Zero-point isotope shift between ⁶³Cu⁷⁹Br and ⁶³Cu⁸¹Br

The ¹Σ⁺ state of ⁶³Cu⁷⁹Br, not rotating, is modelled in cm⁻¹ on the whole line by

H = −0.94372 d²/dx² + V, V = 22890y² + 2800y⁴ − 500y⁵, y = 1 − e⁻ˣ < 1.

Here x = 1.4(r − 2.223) for a bond length r in Å, and the reduced mass 35.0114 u gives the kinetic coefficient K = 0.94372. V was fitted to CCSD(T)/def2-TZVPP energies from 2.02 to 2.53 Å (rms error 0.8 cm⁻¹ about its unrounded minimum) and made to keep a single well outside that range; the rounded numbers define H.

For ⁶³Cu⁸¹Br (reduced mass 35.3992 u) V is the same and K = 0.933381. With E(K) the lowest eigenvalue, bound Δ = E(0.94372) − E(0.933381), and the rms spread of r in ⁶³Cu⁷⁹Br. All claims are about this model, not about experiment.

Bounds, including derived ones and any figure marked "at least", are rounded outwards (lower ones down, upper ones up). Percentages of Δ come from the printed bounds, and ⟨V⟩ is the printed upper bound less the kinetic energy.

Sturm's theorem gives V ≥ 22910y² − 0.037, a Morse curve, so at each K used below

E(K) ≥ √(22910K) − K/4 − 0.037.

This is 146.7666 for ⁶³Cu⁷⁹Br and 145.9615 for ⁶³Cu⁸¹Br. The state exp(−px − be⁻ˣ) has kinetic energy Kp/2. For ⁶³Cu⁷⁹Br, p = 155.5 and b = 156 give 73.374230 and ⟨V⟩ ≈ 73.451575, so E ≤ 146.825805, with energy variance 0.03202. For ⁶³Cu⁸¹Br, p = 156.3 and b = 156.8 give 72.943725 and ⟨V⟩ ≈ 73.076385, so E ≤ 146.020110, with energy variance 0.02207. From V ≥ 23000y² − 2, the next levels are at least 437.8 and 435.4. Temple's inequality subtracts 0.03202/290.97 and 0.02207/289.38, leaving the lower bounds 146.825694 and 146.020033.

Subtracting gives 0.74 ≤ Δ ≤ 0.87 with the Morse bound. But H is linear in K, so E(K) is concave, and the slope Δ/0.010339 lies between those of chords reaching a distance h further out on either side, to fictitious masses. Errors in E are then multiplied by 0.010339/h, while curvature costs more as h grows. With h = 0.04, the Morse formula gives E(0.98372) ≥ 149.8404 and E(0.893381) ≥ 142.8038, so

(149.8404 − 146.825805)/0.04 ≤ Δ/0.010339 ≤ (146.02011 − 142.8038)/0.04, or 0.779 ≤ Δ ≤ 0.832.

The table repeats this with three grades of bound on E, each also calculated at the fictitious masses. The last multiplies the trial state by a sextic in y (4 ms per mass), which gives [146.8257673, 146.8257674] and [146.0200899, 146.0200900] for the two real ones.

Δ from | Morse | Temple | Temple, 7 functions
subtraction | [0.74, 0.87] | [0.80558, 0.80578] | [0.8056773, 0.8056775]
h = 0.5 | [0.71, 0.97] | [0.71, 0.97] | [0.71, 0.97]
h = 0.1 | [0.776, 0.837] | [0.783, 0.831] | [0.783, 0.831]
h = 0.04 | [0.779, 0.832] | [0.795, 0.817] | [0.795, 0.817]
h = 0.009 | [0.73, 0.88] | [0.8014, 0.8100] | [0.8015, 0.8099]
h = 0.002 | [0.49, 1.12] | [0.8025, 0.8088] | [0.8030, 0.8084]

With the Morse bound, chords at h = 0.04 narrow the width from 16% of Δ to 6.6%. With Temple's, subtraction (0.025% of Δ) beats the best chords (0.78%, at h = 0.002). With 7 functions, subtraction (2.5×10⁻⁵% of Δ) beats the best chords (0.67%, at h = 0.002). The table's best ends give 0.8056773 ≤ Δ ≤ 0.8056775 cm⁻¹. The harmonic rule √22890·(√0.94372 − √0.933381) = 0.807317 is too high by at least 0.0016; less the Morse term 0.010339/4 it is 0.804732, too low by at least 0.00094.

The slope dE/dK is ⟨−d²/dx²⟩. Chords to K = 0.94372 ± 0.0009, with 11 functions, put it between 77.693 and 77.731, so Heisenberg's inequality gives Var x ≥ 1/(4·77.731). In the other direction, the sum rule Σₙ(Eₙ − E₀)|x₀ₙ|² = 0.94372 gives Var x ≤ 0.94372/(E₁ − E₀). From V ≥ 23000y² − 2, E₂ ≥ 728, and Lehmann's method with 10 functions proves E₁ − E₀ ≥ 292.406. Dividing by the scale 1.4 Å⁻¹, the rms spread of r in ⁶³Cu⁷⁹Br lies in [4.0508, 4.0579] pm. A grid solution has 4.0546 pm, with 0.32% of the sum rule beyond n = 1 (both uncertified). The harmonic value 4.04722 pm is too low by at least 0.0035 pm.

Gaps and ratios use the printed bounds unless stated. Intermediate decimals and uncertified values are each rounded from full precision, but the Morse term is subtracted from the harmonic rule as printed.